Ground-state bootstrap of a soft mode with three components

On the whole of ℝ³, with ħ = 1, H = ½(p_x² + p_y² + p_z²) + V and
  V = (x² + y² + z²) + 0.25(x² + y² + z²)² + (x²y² + x²z² + y²z²) − 0.25(xy + yz + xz) − 2xyz.
Bound the ground energy E₀ on both sides.

Bounds, including derived ones, are rounded outwards (lower ones down, upper ones up). Widths and growth factors come from the printed numbers, and keep two significant digits.

Expanded, V = 0.25x⁴ + 1.5x²y² + 1.5x²z² + 0.25y⁴ + 1.5y²z² + 0.25z⁴ − 2xyz + x² − 0.25xy − 0.25xz + y² − 0.25yz + z². The ground state is invariant under (y, z) → (z, y) and (x, y) → (y, x). The partial derivatives of V are
  V_x = x³ + 3xy² + 3xz² − 2yz + 2x − 0.25y − 0.25z
  V_y = 3x²y + y³ + 3yz² − 2xz − 0.25x + 2y − 0.25z
  V_z = 3x²z + 3y²z + z³ − 2xy − 0.25x − 0.25y + 2z
Stationarity, ⟨[H, O]⟩ = 0, gives
  O = xp_x: ⟨p_x²⟩ = ⟨x⁴⟩ + 3⟨x²y²⟩ + 3⟨x²z²⟩ − 2⟨xyz⟩ + 2⟨x²⟩ − 0.25⟨xy⟩ − 0.25⟨xz⟩
  O = p_x: ⟨x³⟩ + 3⟨xy²⟩ + 3⟨xz²⟩ − 2⟨yz⟩ + 2⟨x⟩ − 0.25⟨y⟩ − 0.25⟨z⟩ = 0
So E₀ = ⟨ε⟩, with ε = 0.75x⁴ + 4.5x²y² + 4.5x²z² + 0.75y⁴ + 4.5y²z² + 0.75z⁴ − 5xyz + 2x² − 0.5xy − 0.5xz + 2y² − 0.5yz + 2z².

Every state has ⟨O†O⟩ ≥ 0, and the ground state also has ⟨O†[H, O]⟩ ≥ 0, as O cannot lower its energy. For O = ∂_x + W, with a polynomial W, these are ⟨P⟩ ≥ 0 and ⟨N⟩ ≥ 0, where
  P = xV_x + W² − W_x, N = ½V_xx − 2WV_x + 0.5|∇W|², and likewise in the other variables.

From below:
  O = ∂_x + 1.7x − 0.1y − 0.1z − 0.4yz: P₁ = x⁴ + 3x²y² + 3x²z² + 0.16y²z² − 3.36xyz + 0.08y²z + 0.08yz² + 4.89x² − 0.59xy − 0.59xz + 0.01y² + 0.02yz + 0.01z² − 1.7
  O = ∂_y − 0.1x + 1.7y − 0.1z − 0.4xz: P₂ = 3x²y² + 0.16x²z² + y⁴ + 3y²z² + 0.08x²z − 3.36xyz + 0.08xz² + 0.01x² − 0.59xy + 0.02xz + 4.89y² − 0.59yz + 0.01z² − 1.7
  O = ∂_z − 0.1x − 0.1y + 1.7z − 0.4xy: P₃ = 0.16x²y² + 3x²z² + 3y²z² + z⁴ + 0.08x²y + 0.08xy² − 3.36xyz + 0.01x² + 0.02xy − 0.59xz + 0.01y² − 0.59yz + 4.89z² − 1.7
  ε − 0.5P₁ − 0.5P₂ − 0.5P₃ = 0.25x⁴ + 1.42x²y² + 1.42x²z² + 0.25y⁴ + 1.42y²z² + 0.25z⁴ − 0.04x²y − 0.04x²z − 0.04xy² + 0.04xyz − 0.04xz² − 0.04y²z − 0.04yz² − 0.455x² + 0.08xy + 0.08xz − 0.455y² + 0.08yz − 0.455z² + 2.55
This is 2.32 plus a sum of squares, whose exact Gram matrix has size 10.
Hence E₀ ≥ 2.32.

From above:
  O = ∂_x + 2.4x: N₄ = −4.8x⁴ − 14.4x²y² − 14.4x²z² + 9.6xyz − 8.1x² + 1.2xy + 1.2xz + 1.5y² + 1.5z² + 3.88
  O = ∂_y + 2.4y: N₅ = −14.4x²y² − 4.8y⁴ − 14.4y²z² + 9.6xyz + 1.5x² + 1.2xy − 8.1y² + 1.2yz + 1.5z² + 3.88
  O = ∂_z + 2.4z: N₆ = −14.4x²z² − 14.4y²z² − 4.8z⁴ + 9.6xyz + 1.5x² + 1.2xz + 1.5y² + 1.2yz − 8.1z² + 3.88
  −ε − 0.23N₄ − 0.23N₅ − 0.23N₆ = 0.354x⁴ + 2.124x²y² + 2.124x²z² + 0.354y⁴ + 2.124y²z² + 0.354z⁴ − 1.624xyz − 0.827x² − 0.052xy − 0.052xz − 0.827y² − 0.052yz − 0.827z² − 2.6772
This is −3.25 plus a sum of squares, whose exact Gram matrix has size 10.
Hence E₀ ≤ 3.25.

Give weight 1 to x, y and z and weight 2 to each momentum. Both conditions, for all O up to a total weight, and stationarity, for products of two such O, form a semidefinite program in the moments. Its least and greatest ⟨H⟩ bound E₀, and its duals are checked exactly. The width between the bounds is relative to the zero-point energy, E₀ − min V ≈ 2.65.

constraints | free moments | lower | upper | width | seconds
⟨V⟩ with position moments only | 10 | −0.0001 | none | — | 0.03
weight 2, without ⟨O†[H, O]⟩ ≥ 0 | 9 | 2.34 | none | — | 0.04
weight 2 (13 operators) | 13 | 2.34 | 3.19 | 0.32 | 0.06
weight 3 (32 operators) | 34 | 2.6475 | 2.668 | 0.0077 | 0.3
weight 4 (71 operators) | 62 | 2.649531 | 2.64970 | 6.4×10⁻⁵ | 2
weight 5 (140 operators) | 118 | 2.64954210 | 2.64954226 | 6.0×10⁻⁸ | 20

Trial states give E₀ ≤ 2.670 (Hartree product) and E₀ ≤ 2.64954213 (24 oscillator states a variable). The bootstrap's upper bound passes the first at weight 3.

With constraints left out at weight 4, each bound's distance from the opposite end of the best interval, [2.64954210, 2.64954213], grows by the factor in brackets:

restriction | lower | upper
momenta appear in no product | 2.6423 (×650) | 3.06 (×2600)
no product of two momenta | 2.649462 (×7.2) | 2.64982 (×1.8)
no O above weight 2 mixes three variables | 2.649528 (×1.3) | 2.65039 (×5.4)
⟨O†O⟩ only without momenta | 2.39 (×23000) | 2.691 (×260)
⟨O†O⟩ only to weight 3 | 2.6484 (×100) | 2.6533 (×24)

The same constraints bound other means. The further columns are uncertified.

mean of | certified at weight 4 | a loose optimum at weight 2, without ⟨O†[H, O]⟩ ≥ 0 | Hartree product state
x | [0.003115, 0.003188] | 0.0057 | 0 within 10⁻⁴
x² | [0.24937, 0.24949] | 0.30 | 0.24
xy | [0.007167, 0.007247] | 0.012 | 0 within 10⁻⁴
x⁴ | [0.18258, 0.18278] | 0.26 | 0.18
p_x² | [1.01414, 1.01429] | 0.85 | 1.02

The covariance of x and y is in [0.007156, 0.007238], so they are correlated. O = y − z − 0.11xy + 0.11xz − 0.06x²y + 0.06x²z has zero mean, ⟨O[H, O]⟩ ≤ 0.9767 and ⟨O²⟩ ≥ 0.475, so E₁ − E₀ ≤ 2.057 (diagonalization gives 1.882). The harmonic approximation min V + ½Σω, with min V ≈ 0 and ω ≈ 1.22, 1.5, 1.5, gives 2.11, which is provably too low.